He⁺ in a hard sphere with a field gradient and an electric field

In atomic units and without spin, H = ½p² − 2/r − 0.2(2z² − x² − y²) + 0.3z in the continuum ball r < 3, with ψ = 0 at its wall. Enclose E, the lowest level with L_z = 0. Levels are counted within that sector.

Bounds are rounded outwards (lower ones and floors down, upper ones up). Gaps come from the printed numbers.

Split off U = −0.2(2z² − x² − y²) + 0.3z, which is at least −3.6 − 0.9 = −4.5 in the ball. The rest separates, and local energies bound its first levels:
level | orbital | at least | with U = −4.5
1 | 1s | −1.998 | −6.498
2 | 2p | −0.223 | −4.723
3 | 2s | 0.050 | −4.450
4 | 3d | 0.721 | −3.779
5 | 4f | 1.686 | −2.814
6 | 3p | 1.686 | −2.814
7 | 3s | 2.526 | −1.974
8 | 5g | 2.750 | −1.750
9 | 4d | 3.208 | −1.292
10 | 6h | 3.931 | −0.569
11 | 5f | 4.773 | 0.273

Try f = (3 − r)Y(0, 0), where Y(ℓ, m) are normalized spherical harmonics with Condon–Shortley signs.
  (2z² − x² − y²)Y(0, 0) = r²[(2√5/5)Y(2, 0)], and ⟨r²⟩ = 18/7.
  zY(0, 0) = r[(√3/3)Y(1, 0)], and ⟨r⟩ = 3/2.
With ⟨½p²⟩ = 5/9 and ⟨1/r⟩ = 5/6, E ≤ 5/9 − 5/3 ≤ −1.111, and the variance is 1.744. Temple's bound E ≥ ⟨H⟩ − variance/(ρ − ⟨H⟩) needs a floor ρ under level 2 but above ⟨H⟩, and −4.723 is too low.

To raise it, replace U by sU − 4.5(1 − s), so that every level rises with s. A floor ρ for one level then stays valid at larger s. There, each negative root of (H − ρ)v = μ(H − ρ)²v in a basis gives a floor ρ + 1/μ for one of the levels below (Lehmann). With 105 polynomials, and each s chosen beforehand from their Ritz values:
s | floor used | new floors, from level 1 | seconds, given the matrices
0.2 | 0.273 for level 11 | −5.599, −3.925, −3.566, −2.950, −2.104, −1.923, −1.093, −0.959, −0.439, 0.224 | 0.009
0.3 | 0.224 for level 10 | −5.150, −3.541, −3.136, −2.525, −1.749, −1.483, −0.671, −0.565, 0.007 | 0.006
0.4 | 0.007 for level 9 | −4.702, −3.168, −2.715, −2.096, −1.392, −1.047, −0.269, −0.162 | 0.005
0.55 | −0.269 for level 7 | −4.032, −2.631, −2.093, −1.446, −0.853, −0.402 | 0.005
0.65 | −0.402 for level 6 | −3.586, −2.288, −1.684, −1.014, −0.487 | 0.005
0.75 | −0.487 for level 5 | −3.142, −1.957, −1.278, −0.587 | 0.005
0.9 | −0.587 for level 4 | −2.479, −1.478, −0.672 | 0.005
1 | −0.672 for level 3 | −2.040, −1.170 | 0.005
With ρ = −1.170 as the floor for level 2, the single function f still gives nothing. Four orthogonal functions, each normalized, do better:
function | row of H | row of H² | coefficient
(3 − r)Y(0, 0) | −1.111, 0.882, 0.278, −0.555 | 2.978, −1.582, −0.495, 0.004 | 5
(3 − r)(r − 3/2)Y(0, 0) | 0.882, 0, 0.184, −0.588 | −1.582, 5.267, 0.117, −1.487 | −1
r(3 − r)Y(1, 0) | 0.278, 0.184, −0.600, 0.300 | −0.495, 0.117, 1.358, −0.464 | −2
r²(3 − r)Y(2, 0) | −0.555, −0.588, 0.300, 0.476 | 0.004, −1.487, −0.464, 3.341 | 1
That mixture has ⟨H⟩ ≈ −48.917/31 ≈ −1.578, ⟨H²⟩ ≈ 119.548/31 ≈ 3.856 and variance 1.37, so −5.0 ≤ E ≤ −1.5.

Lehmann's lower bound is Temple's for the best mixture. Here it and Ritz's upper bound use polynomials in r, x, y and z that vanish at the wall, and Δ ≈ 0.871 is the distance to level 2.
degree | functions | Lehmann from −1.170 | Ritz | gap/Δ | seconds, given the matrices
1 | 1 | no bound | −1.111 | – | 0.004
2 | 3 | −6.0 | −1.6 | 5.1 | 0.004
3 | 6 | −3.8 | −1.9 | 2.2 | 0.003
4 | 10 | −2.55 | −2.02 | 0.61 | 0.004
5 | 15 | −2.113 | −2.037 | 0.087 | 0.003
7 | 28 | −2.04025 | −2.03984 | 4.7e-4 | 0.005
9 | 45 | −2.0398743 | −2.0398693 | 5.7e-6 | 0.005
11 | 66 | −2.039869725 | −2.039869636 | 1.0e-7 | 0.007
The first floor, −4.723, is below E itself.

The best function has ⟨2z² − x² − y²⟩ ≈ 0.396 (f has 0) and ⟨z⟩ ≈ −0.182 (f has 0), and its largest weights are 0.9627 on Y(0, 0), 0.0209 on Y(1, 0), 0.0144 on Y(2, 0), 0.0014 on Y(3, 0) and 4.4e-4 on Y(4, 0) (uncertified).

Scaling the applied fields:
factor | steps in s | level 2's floor before | after | lower | upper
0.1 | 1 | −0.673 | −0.430 | −1.99737 | −1.99736
0.3 | 2 | −1.573 | −0.391 | −1.99958 | −1.99957
0.7 | 5 | −3.373 | −0.888 | −2.01338 | −2.01336
1 | 8 | −4.723 | −1.170 | −2.03987 | −2.03986
At factor 1.3 no bound was found.